Lehmann's bounds on four ¹Σ⁺ levels of Li₃H⁸⁺ (line with spacings R, 2R/3 and R, R = 1 bohr)

Two electrons move in the continuum around fixed nuclei: Li(1), Li(2), Li(3) and H lie on a line in that order, with spacings R, 2R/3 and R, where R = 1. In atomic units Ĥ = h₁ + h₂ + 1/r₁₂, with h = −∇²/2 − 3/r_Li(1) − 3/r_Li(2) − 3/r_Li(3) − 1/r_H. Energies omit the nuclear repulsion, 9/0.667 + 3/1 + 9/1 + 3/1.667 + 9/1.667 + 3/2.667 ≈ 33.82. The point group is C∞v, of whose rotations about the z axis only multiples of 45° are used to sort the states. In the sector ¹Σ⁺ (totally symmetric), the levels are E₀ ≤ E₁ ≤ …, with each multiplet counted once. Enclose the lowest few together.

Energy bounds are rounded outwards (lower ones and ρ down, upper ones up), and certified gaps are rounded up. Heights above E₀ and their percentages come from the printed bounds.

The states of h below −2.27 are counted by the eigenvalues above 1 of its Birman–Schwinger kernel. Expanding that in 2024 Sturmians, with a bound on the rest, shows that eigenvalue number 32 is at most 0.981, so there are only 31: 11×σ + 6×π + 3×δ + φ. Gaussian orbitals |i⟩ approximate those, and 3×σ + 2×π more allow for correlation. Bounds on their residuals prove h ≥ Σ eᵢ|i⟩⟨i| − 2.27(1 − P), where P projects on all 38. These are the main ones used below, with their radius about the centre of charge, their mean inverse distance from each kind of centre (which shows where they sit) and their e:

orbital | √⟨r²⟩ | ⟨1/r_Li(1)⟩ | ⟨1/r_Li(2)⟩ | ⟨1/r_Li(3)⟩ | ⟨1/r_H⟩ | e
1σ | 0.558 | 0.88 | 2.78 | 2.27 | 0.72 | −13.113
2σ | 0.951 | 2.08 | 1.39 | 1.58 | 0.61 | −10.122
3σ | 1.01 | 1.86 | 1.81 | 1.60 | 0.72 | −8.414
4σ | 1.4 | 0.72 | 0.92 | 1.15 | 0.94 | −5.545
5σ | 1.6 | 0.63 | 0.95 | 0.87 | 1.13 | −4.971

Without repulsion a configuration has its bare energy, the sum of its e. A state with an electron outside P is only known to lie above −13.113 − 2.27 = −15.383, a ceiling on every bound from these orbitals. Bazley's projection restores part of the repulsion: by Cauchy–Schwarz, 1/r₁₂ is at least the operator that is (Q r₁₂ Q)⁻¹ on a set Q of configurations and 0 elsewhere, so that replacement lowers every level.

Alone in Q, a configuration is lifted by 1/⟨r₁₂⟩, which is less than its true ⟨1/r₁₂⟩, while the others stay at their bare energies. The lowest few are:

sector | configuration | bare | ⟨r₁₂⟩ | bare + 1/⟨r₁₂⟩ | ⟨1/r₁₂⟩
¹Σ⁺ | (1σ)² | −13.113 − 13.113 = −26.226 | 0.6848 | −24.77 | 1.95
¹Σ⁺ | 1σ 2σ | −13.113 − 10.122 = −23.235 | 0.9273 | −22.16 | 1.51
¹Σ⁺ | 1σ 3σ | −13.113 − 8.414 = −21.527 | 1.007 | −20.53 | 1.60
¹Σ⁺ | (2σ)² | −10.122 − 10.122 = −20.244 | 1.085 | −19.32 | 1.39
¹Σ⁺ | 1σ 4σ | −13.113 − 5.545 = −18.658 | 1.369 | −17.93 | 1.00
¹Σ⁺ | 2σ 3σ | −10.122 − 8.414 = −18.536 | 0.8147 | −17.31 | 1.76
¹Σ⁺ | 1σ 5σ | −13.113 − 4.971 = −18.084 | 1.494 | −17.41 | 0.882

That projection supplies a ρ ≤ Eₙ. Take the lowest n Ritz functions ψ of K correlated Gaussians, with upper bounds λ and residuals r = (Ĥ − λ)ψ. If their matrix of (Ĥ − x)(Ĥ − ρ) has k negative eigenvalues, then at least k levels lie between x and ρ, so Eₙ₋ₖ > x. That is Lehmann's bound. Even with half its kinetic energy, h is certified to stay above −18.9. So with T the electrons' kinetic energy and any s > 0, Ĥ + c ≥ (T + s)/2 for c = 37.8 + s/2. Dividing the product by Ĥ + c gives a weighted bound, in which (ρ + c)μ takes the place of ‖r‖² when x is near λ, for a certified μ ≥ 2⟨r|(T + s)⁻¹|r⟩. For comparison, "one by one" estimates the gap from applying that to single functions from the top down, each taking as its ρ the better of the result for the level above and Bazley's bound on it.

¹Σ⁺ has 14·15/2 (σ⊗σ) + 8·9/2 (π⊗π) + 3·4/2 (δ⊗δ) + 1·2/2 (φ⊗φ) = 148 configurations. With Q made from the lowest orbitals:

orbitals | size of Q | E₀ ≥ | E₁ ≥ | E₂ ≥ | E₃ ≥ | E₄ ≥
1 | 1 | −24.766 | −23.235 | −21.527 | −20.244 | −18.658
2 | 3 | −24.732 | −22.129 | −21.527 | −19.272 | −18.658
3 | 6 | −24.679 | −22.084 | −20.309 | −19.122 | −18.658
5 | 7 | −24.666 | −22.084 | −20.309 | −19.121 | −18.658
7 | 16 | −24.631 | −22.048 | −20.285 | −19.103 | −17.873
12 | 25 | −24.622 | −22.040 | −20.257 | −19.082 | −17.869
18 | 47 | −24.607 | −22.034 | −20.236 | −19.073 | −17.838
31 | 94 | −24.598 | −22.023 | −20.215 | −19.061 | −17.832
34 | 113 | −24.577 | −22.005 | −20.201 | −19.046 | −17.808
38 | 148 | −24.518 | −21.981 | −20.118 | −19.029 | −17.764

Take n = 4, ρ = −17.764, s = 10 and c = 42.8. In brackets is each Ritz value's gap to its weighted lower bound, with both rounded outwards:

K | λ₀ | λ₁ | λ₂ | λ₃ | seconds
8 | −23.732 (15.629) | −21.284 (10.073) | −19.068 (8.353) | −17.983 (8.107) | 0.3
16 | −24.259 (3.987) | −21.681 (3.497) | −19.707 (4.726) | −18.585 (4.401) | 0.6
32 | −24.343 (0.347) | −21.845 (0.675) | −19.866 (1.861) | −18.827 (2.567) | 1.1
64 | −24.377 (0.067) | −21.887 (0.142) | −19.929 (0.363) | −18.883 (0.700) | 3.2
128 | −24.3834 (0.0093) | −21.896 (0.023) | −19.943 (0.061) | −18.897 (0.124) | 14
256 | −24.3842 (0.0012) | −21.8974 (0.0025) | −19.9452 (0.0064) | −18.899 (0.014) | 53

At K = 256, the certified gaps compare with the estimates from the matrix's diagonal alone:

level | ‖r‖²/(ρ − λ) | unweighted gap | μ(ρ + c)/(ρ − λ) | weighted gap | one by one
E₀ | 3.16/6.6202 ≈ 0.48 | 0.48 | 0.000282·25.036/6.6202 ≈ 0.0011 | 0.0012 | 0.0024
E₁ | 3.17/4.1334 ≈ 0.77 | 0.78 | 0.000393·25.036/4.1334 ≈ 0.0024 | 0.0025 | 0.0046
E₂ | 3.22/2.1812 ≈ 1.5 | 1.7 | 0.000544·25.036/2.1812 ≈ 0.0062 | 0.0064 | 0.013
E₃ | 2.89/1.135 ≈ 2.5 | 2.5 | 0.000597·25.036/1.135 ≈ 0.013 | 0.014 | 0.013

level | leading configurations (uncertified) | best enclosure | height above E₀
E₀ | (1σ)² 98% | [−24.3854, −24.3842] | —
E₁ | 1σ 2σ 92%, 1σ 3σ 5% | [−21.8999, −21.8974] | [2.4843, 2.4880] (±0.074%)
E₂ | 1σ 3σ 85%, 1σ 2σ 6% | [−19.9516, −19.9452] | [4.4326, 4.4402] (±0.086%)
E₃ | (2σ)² 90%, 1σ 3σ 5% | [−18.913, −18.899] | [5.4712, 5.4864] (±0.14%)